How densely can fermions fill a Landau level with some angular momenta forbidden?

Two species of fermions, in equal numbers, occupy one Landau level of the infinite plane, with magnetic length 1, and m is a pair's relative angular momentum. We bound the greatest filling ν, in particles per flux quantum, at which (a) no like pair has m = 1, and no unlike pair m = 0 or 2; (b) no like pair has m = 1 or 3, and no unlike pair m = 0, 1 or 2; (c) no like pair has m = 1, 3 or 5, and no unlike pair m = 0.

Ceilings on ν are rounded up, and ratios come from the printed numbers.

A particle has on average aₘ ≥ 0 partners of relative angular momentum m in its own species, and bₘ ≥ 0 in the other. The guiding centres Rⱼ have three nonnegative structure factors s = ⟨|Σⱼσⱼ exp(ik·Rⱼ)|²⟩/N, averaged over angles. In s₊, σ = 1 and the mean density's peak is removed; in s₋, σ = ±1 by species; and in sₓ, σ flips the species. With [f] = ∫s f exp(−x/2) dx, x = k² and Laguerre's Lₘ(x),

aₘ = ν − 2(−1)ᵐ + ([Lₘ]₊ + [Lₘ]₋)/2, bₘ = ν + ([Lₘ]₊ − [Lₘ]₋)/2, [Lₘ]ₓ = (−1)ᵐ(2 − bₘ).

The last relation holds because swapping a pair's labels is, by the statistics, swapping its positions. Likewise aₘ = 0 for even m. A nonnegative function has a nonnegative moment, and adding amplitudes until only ν is left caps ν. Interval arithmetic proves each inequality for all x ≥ 0.

(a) a₁ = b₀ = b₂ = 0. Laughlin's Π(zᵢ − zⱼ)³, with the species apart, reaches ν = 1/3.
W₊ = 0.605L₀ + 0.235L₁ + 0.155L₂ = 0.995 − 0.545x + 0.155x²/2 ≥ 0
W₋ = 0.215L₀ + 0.085L₁ + 0.045L₂ = 0.345 − 0.175x + 0.045x²/2 ≥ 0
Y = 0.11L₀ − 0.15L₁ + 0.05L₂ = 0.01 + 0.05x + 0.05x²/2 ≥ 0

x | 0.5 | 1 | 2 | 4 | 7 | 10 | 15
W₊ | 0.742 | 0.528 | 0.215 | 0.055 | 0.978 | 3.295 | 10.26
W₋ | 0.263 | 0.193 | 0.085 | 0.005 | 0.223 | 0.845 | 2.783
Y | 0.041 | 0.085 | 0.210 | 0.610 | 1.585 | 3.010 | 6.385

So 0 ≤ [W₊]₊ + [W₋]₋ + [Y]ₓ = 2.02 − 1.99ν, and ν ≤ 1.0151.

(b) a₁ = a₃ = b₀ = b₁ = b₂ = 0. Halperin's state, with powers 5 (like) and 3 (unlike), reaches ν = 1/4.
W₊ = 0.6255L₀ + 0.249L₁ + 0.125L₂ − 0.0005L₃ = 0.999 − 0.4975x + 0.1235x²/2 + 0.0005x³/6 ≥ 0
W₋ = 0.0015L₀ + 0.001L₂ − 0.0005L₃ = 0.002 − 0.0005x − 0.0005x²/2 + 0.0005x³/6 ≥ 0
Y = 0.001L₀ ≥ 0

x | 0.5 | 1 | 2 | 4 | 7 | 10 | 15
W₊ | 0.766 | 0.563 | 0.252 | 0.002 | 0.571 | 2.282 | 7.712
W₋ | 0.002 | 0.001 | 0.001 | 0.001 | 0.015 | 0.055 | 0.220
Y | 0.001 | 0.001 | 0.001 | 0.001 | 0.001 | 0.001 | 0.001

So 0 ≤ [W₊]₊ + [W₋]₋ + [Y]ₓ = 1.012 − 1.998ν, and ν ≤ 0.5066.

(c) a₁ = a₃ = a₅ = b₀ = 0. Halperin's state, with powers 7 (like) and 1 (unlike), reaches ν = 1/4.
W₊ = 0.364L₀ + 0.2255L₁ + 0.169L₂ + 0.1085L₃ + 0.075L₄ + 0.0385L₅ + 0.02L₆ − 0.0005L₇ = 1 − 1.498x + 1.619x²/2 − 1.176x³/6 + 0.55x⁴/24 − 0.148x⁵/120 + 0.0165x⁶/720 + 0.0005x⁷/5040 ≥ 0
W₋ = 0.363L₀ + 0.2255L₁ + 0.168L₂ + 0.1085L₃ + 0.074L₄ + 0.0385L₅ + 0.02L₆ − 0.0005L₇ = 0.997 − 1.492x + 1.612x²/2 − 1.172x³/6 + 0.549x⁴/24 − 0.148x⁵/120 + 0.0165x⁶/720 + 0.0005x⁷/5040 ≥ 0
Y = 0.002L₀ + 0.001L₂ + 0.001L₄ = 0.004 − 0.006x + 0.007x²/2 − 0.004x³/6 + 0.001x⁴/24 ≥ 0

x | 0.5 | 1 | 1.9 | 4 | 6.6 | 10 | 15.5
W₊ | 0.430 | 0.137 | 0.001 | 0.115 | 0.012 | 0.712 | 0.835
W₋ | 0.429 | 0.137 | 0.001 | 0.112 | 0.009 | 0.669 | 0.161
Y | 0.002 | 0.001 | 0.001 | 0.004 | 0.004 | 0.044 | 0.674

So 0 ≤ [W₊]₊ + [W₋]₋ + [Y]ₓ + 0.001a₇ = 1.026 − 2ν, and ν ≤ 0.5130.

Optimized ceilings on ν follow, first from the pair constraints up to a given m, and last with one group of them left out.

Constraints | (a) | (b) | (c) | Time
m ≤ 2 | 1.0001 | – | – | 0.05 s
m ≤ 3 | 1.0001 | 0.5001 | – | 0.05 s
m ≤ 5 | 0.9083 | 0.5001 | 0.6668 | 0.1 s
m ≤ 7 | 0.8972 | 0.4750 | 0.5001 | 0.1 s
m ≤ 11 | 0.8932 | 0.4670 | 0.4877 | 0.2 s
m ≤ 15 | 0.8904 | 0.4609 | 0.4782 | 0.2 s
m ≤ 19 | 0.8891 | 0.4607 | 0.4753 | 0.4 s
m ≤ 18 without aₘ ≥ 0 | 0.8892 | 0.4632 | 0.4855 | –
m ≤ 19 without bₘ ≥ 0 | 0.8917 | 0.4782 | 0.4753 | –
m ≤ 19 without sₓ ≥ 0 | 0.9331 | 0.4633 | 0.4753 | –

So the greatest filling lies (a) between 1/3 and 0.8891, a ratio of 2.67; (b) between 1/4 and 0.4607, a ratio of 1.84; (c) between 1/4 and 0.4753, a ratio of 1.90. With pair constraints alone, the relaxations' optima begin with these uncertified amplitudes, where 0 means under 0.0005:

m | 0 | 1 | 2 | 3 | 4 | 5 | 6 | 7 | 8 | 9
(a) aₘ | 0 | 0 | 0 | 3.64 | 0 | 2.15 | 0 | 1.03 | 0 | 0
(a) bₘ | 0 | 3.11 | 0 | 0.63 | 0.12 | 0.98 | 0.60 | 0 | 2.79 | 1.43
(b) aₘ | 0 | 0 | 0 | 0 | 0 | 2.49 | 0 | 0 | 0 | 0
(b) bₘ | 0 | 0 | 0 | 3.93 | 0.07 | 0 | 0 | 0 | 0 | 0
(c) aₘ | 0 | 0 | 0 | 0 | 0 | 0 | 0 | 5.51 | 0 | 0.51
(c) bₘ | 0 | 1.23 | 0 | 1.29 | 0.29 | 0.49 | 0.16 | 0.03 | 0.001 | 1.05